Four estimates tested against bounds for the spin-1 XXZ model on a pentagon

The bonds ⟨ij⟩ are 1–2, 1–5, 2–3, 3–4, 4–5. H = Σ J [Δ SᵢᶻSⱼᶻ − SᵢˣSⱼˣ − SᵢʸSⱼʸ], in the sector whose total Sᶻ is N below its maximum. On which side of the lowest eigenvalue E₀ do the usual estimates from three moments of a state φ fall?
  (a) N = 5; J = 2; Δ = −1/2; φ is built from a configuration of lowest energy
  (b) N = 5; J = 2; Δ = 2; φ is built from a configuration of lowest energy

Bounds are rounded outwards (lower ones down, upper ones up), while estimates and Ritz values are rounded to the nearest. Percentages come from the rounded numbers as printed.

(a) Label each site by its number m of steps down from Sᶻ = 1, and write each coefficient as ψ times the root of the product of the binomial coefficients C(2, m). No off-diagonal element is positive, so by Perron–Frobenius some ground state is nonnegative and has every symmetry. Up to the site permutations (1 2 3 4 5) and (1 2)(3 5), and flipping all spins, the amplitudes (with their weights) are ψ₁ on 22100 (20), ψ₂ on 22010 (20), ψ₃ on 21110 (80), ψ₄ on 21101 (80), ψ₅ on 21020 (20), ψ₆ on 11111 (32). The weight w counts the configurations that share an amplitude, times that product. H is symmetric for the squared norm Σ wψ², and ⟨H⟩ = Σ wψ(Hψ)/Σ wψ². On the amplitudes, H acts as
  (Hψ)₁ = −ψ₁ − 4ψ₂ − 4ψ₄
  (Hψ)₂ = −4ψ₁ + ψ₂ − 8ψ₃
  (Hψ)₃ = −2ψ₂ + ψ₃ − 4ψ₄ − 2ψ₅ − 4ψ₆
  (Hψ)₄ = −ψ₁ − 4ψ₃ − 4ψ₄ − ψ₅
  (Hψ)₅ = −8ψ₃ − 4ψ₄ − ψ₅
  (Hψ)₆ = −10ψ₃

φ = (1, 0, 0, 0, 0, 0) has Hφ = (−1, −4, 0, −1, 0, 0) and H²φ = (21, 0, 12, 5, 4, 0). Its means of H, H² and H³ are −20/20, 420/20, −820/20, so its energy is η = −1, with variance σ² = 20 and third central moment κ = 20. In the span of φ and Hφ, the Ritz values are η + y ± √(y² + σ²) with y = κ/(2σ²), here −1/2 ± √(1/4 + 20) ≈ −5.000, 4.000, and φ's squared overlap with the lower state is p = [1 + y/√(y² + σ²)]/2 ≈ 0.556.

For any positive ψ, the lowest level is a weighted average of the entry-by-entry ratios Hψ/ψ, as the overlap of ψ with that nonnegative ground state shows. So the least ratio is a lower bound (Barta), while ⟨H⟩ is an upper bound. ψ = (38, 47, 49, 44, 59, 46) gives Hψ = (−402, −497, −523, −469, −627, −490), with ratios of about −10.58, −10.57, −10.67, −10.66, −10.63, −10.65. The least gives E₀ ≥ −523/49 ≥ −10.6735, and ⟨H⟩ = (−305520 − 467180 − 2050160 − 1650880 − 739860 − 721280)/(28880 + 44180 + 192080 + 154880 + 69620 + 67712) ≤ −10.6483.

Hence −10.6735 ≤ E₀ ≤ −10.6483, a gap of 0.26% of the trial energy's depth below the best unsymmetrized configuration (at −1). Numerically (uncertified) E₀ ≈ −10.6485, so the lower bound has over 99% of the slack.

Set against that enclosure, the estimates from φ (with the Ritz values and p unrounded) are
  Weinstein, η − σ: −5.472, above E₀
  Temple, η − σ²/(β − η) with the upper Ritz value for β: −5.000, above E₀
  Davidson, which multiplies the lower Ritz value's gain on η by 2 − p: −6.778, above E₀
  connected moments, η − σ⁴/κ: −21.000, below E₀
Temple's formula has returned the lower Ritz value, an upper bound: it needs a β that is at most the second level. Weinstein's interval η ± σ always holds some level, but here not the lowest.

(b) Now
  (Hψ)₁ = 4ψ₁ − 4ψ₂ − 4ψ₄
  (Hψ)₂ = −4ψ₁ − 4ψ₂ − 8ψ₃
  (Hψ)₃ = −2ψ₂ − 4ψ₃ − 4ψ₄ − 2ψ₅ − 4ψ₆
  (Hψ)₄ = −ψ₁ − 4ψ₃ − 4ψ₄ − ψ₅
  (Hψ)₅ = −8ψ₃ − 4ψ₄ − 16ψ₅
  (Hψ)₆ = −10ψ₃

φ = (0, 0, 0, 0, 1, 0) has Hφ = (0, 0, −2, −1, −16, 0) and H²φ = (4, 16, 44, 28, 276, 20). Its means of H, H² and H³ are −320/20, 5520/20, −97600/20, so η = −16, with σ² = 20 and κ = 176. The Ritz values are −58/5 ± √(484/25 + 20) ≈ −17.874, −5.326, and p ≈ 0.851.

ψ = (3, 8, 12, 7, 50, 7) gives Hψ = (−48, −140, −220, −129, −924, −120), with ratios of about −16, −17.5, −18.33, −18.43, −18.48, −17.14. The least gives E₀ ≥ −18.48, and ⟨H⟩ = (−2880 − 22400 − 211200 − 72240 − 924000 − 26880)/(180 + 1280 + 11520 + 3920 + 50000 + 1568) ≤ −18.3969.

Hence −18.48 ≤ E₀ ≤ −18.3969, a gap of 1.3% of the trial energy's depth below the best unsymmetrized configuration (at −12). Numerically E₀ ≈ −18.4031, so the lower bound has 93% of the slack.

Set against that enclosure, the estimates from φ (with the Ritz values and p unrounded) are
  Weinstein: −20.472, below E₀
  Temple: −17.874, above E₀
  Davidson: −18.154, above E₀
  connected moments: −18.273, above E₀